How much charge puts ClNa²⁷⁺'s 1sσ level at −312.5?

An electron in ℝ³ has H = −½Δ − λ(17/r_A + 11/r_B) in atomic units, with A and B fixed 0.08 apart. 1sσ is the lowest level with axial angular momentum 0. We enclose the coupling λ at which its energy is −312.5.

Bounds are rounded outwards (lower ones down, upper ones up), and the denominator ⟨P·WP⟩ is rounded down. Gaps come from the printed bounds.

Put ξ = (r_A+r_B)/0.08, η = (r_B−r_A)/0.08 and ψ = e^(−ξ)P(ξ,η). Times 2r_Ar_B, the equation becomes LP = λWP, with W = 2.24ξ + 0.48η ≥ 1.76 and
LP = −(ξ²−1)(P_ξξ − 2P_ξ) − 2ξ(P_ξ − P) − (1−η²)(P_ηη − P) + 2ηP_η.
L is symmetric for the weight e^(−2ξ), under which ξ and η are independent, with ⟨ξ⟩ = 3/2, ⟨ξ²⟩ = 5/2, ⟨ξ³⟩ = 19/4, ⟨ξ⁴⟩ = 21/2, ⟨η²⟩ = 1/3, ⟨η⁴⟩ = 1/5, ⟨η⁶⟩ = 1/7 and ⟨η⁸⟩ = 1/9.

λ is the lowest eigenvalue of this problem, and Temple's bound needs a floor ρ under the second. The values of 1/λ are the eigenvalues of the attraction relative to −½Δ + 312.5. For one charge Z they are (1/25)Z times 1 (once), 1/2, 1/3, …, from hydrogen's levels at m = 0. By Weyl's inequality, the sum's second is at most A's second plus B's first. So 1/λ₂ ≤ (17/25)(1/2) + (11/25)(1), and ρ = 50/39 will do. Adding the two top ones already gives λ ≥ 25/28.

L acts as
L(1) = 1 + 2ξ − η²,
L(η²) = −2 + 7η² + 2ξη² − η⁴,
L(η) = 3η + 2ξη − η³,
L(ξ) = −2 − ξ + 4ξ² − ξη²,
so P = 12 + ξ + 4η + 3η² has LP = 4 + 23ξ + 12η + 4ξ² + 8ξη + 9η² + 5ξη² − 4η³ − 3η⁴ and WP = 26.88ξ + 5.76η + 2.24ξ² + 9.44ξη + 1.92η² + 6.72ξη² + 1.44η³.
Then ⟨P·LP⟩/⟨P·WP⟩ ≈ 816.9810/764.2720, the mean, is between 1.06896 and 1.06897, so λ ≤ 1.06897. The residual f = LP − 1.07WP is
4 − 5.7616ξ + 5.8368η + 1.6032ξ² − 2.1008ξη + 6.9456η² − 2.1904ξη² − 5.5408η³ − 3η⁴.
Averaged over η, f² is about 37.222 − 79.425ξ + 62.365ξ² − 20.815ξ³ + 2.5703ξ⁴, and its exact coefficients give ⟨f²⟩ ≤ 2.12. The variance is at most ⟨f²/W⟩/⟨P·WP⟩, and W ≥ 1.76 puts that under 2.12/(1.76×764.2720) ≤ 0.00158. Temple's bound, mean − variance/(ρ − mean), is λ ≥ 1.06896 − 0.00158/(50/39 − 1.06897) ≥ 1.0615.

Goerisch's device recovers what W ≥ 1.76 wastes: for any polynomial w, ⟨f²/W⟩ ≤ 2⟨fw⟩ − ⟨Ww²⟩ + ⟨(f−Ww)²⟩/1.76. From 1.21 at w = 0, the best w of degrees (0,1) in ξ and η gives 1.09 (λ ≥ 1.06226), (1,2) gives 0.905 (λ ≥ 1.06340), (1,4) gives 0.719 (λ ≥ 1.06454), (2,6) gives 0.580 (λ ≥ 1.06539) and (4,8) gives 0.545 (λ ≥ 1.06561).

At w = 0, dropping any term but the 12 from 12 + ξ + 4η + 3η² leaves [0.979, 1.075] without 3η², [0.994, 1.085] without 4η and [1.034, 1.071] without ξ.

Lehmann's method maximizes Temple's bound over all P of given degrees in ξ and η, still with ρ = 50/39. The small w has the same degrees as P, and the large w, which the gap refers to, one more in ξ and two more in η. Each row raises whichever degree turns out to help more.
degrees | λ ≥ (small w) | λ ≥ (large w) | λ ≤ | gap/λ | time
(0,0) | 0.902 | 0.982 | 1.092 | 10% | 1 ms
(0,1) | 0.960 | 1.009 | 1.077 | 6.4% | 2 ms
(0,2) | 1.042 | 1.054 | 1.071 | 1.6% | 3 ms
(1,2) | 1.0645 | 1.0663 | 1.0688 | 0.23% | 7 ms
(1,3) | 1.0668 | 1.0676 | 1.0687 | 0.10% | 10 ms
(2,3) | 1.06823 | 1.06840 | 1.06863 | 0.022% | 20 ms
(2,4) | 1.06841 | 1.06850 | 1.06863 | 0.012% | 40 ms
(3,4) | 1.068583 | 1.068598 | 1.068619 | 0.0020% | 60 ms
(4,4) | 1.0686100 | 1.0686134 | 1.0686182 | 0.00045% | 0.1 s

By scaling, charges 17 and 11 at the distance 0.08λ have the energy (−312.5)/λ². By the virial theorem, distance times energy falls as they part, so ClNa²⁷⁺ at 0.08 has 1sσ above (−312.5)/1.068613 ≥ −292.5.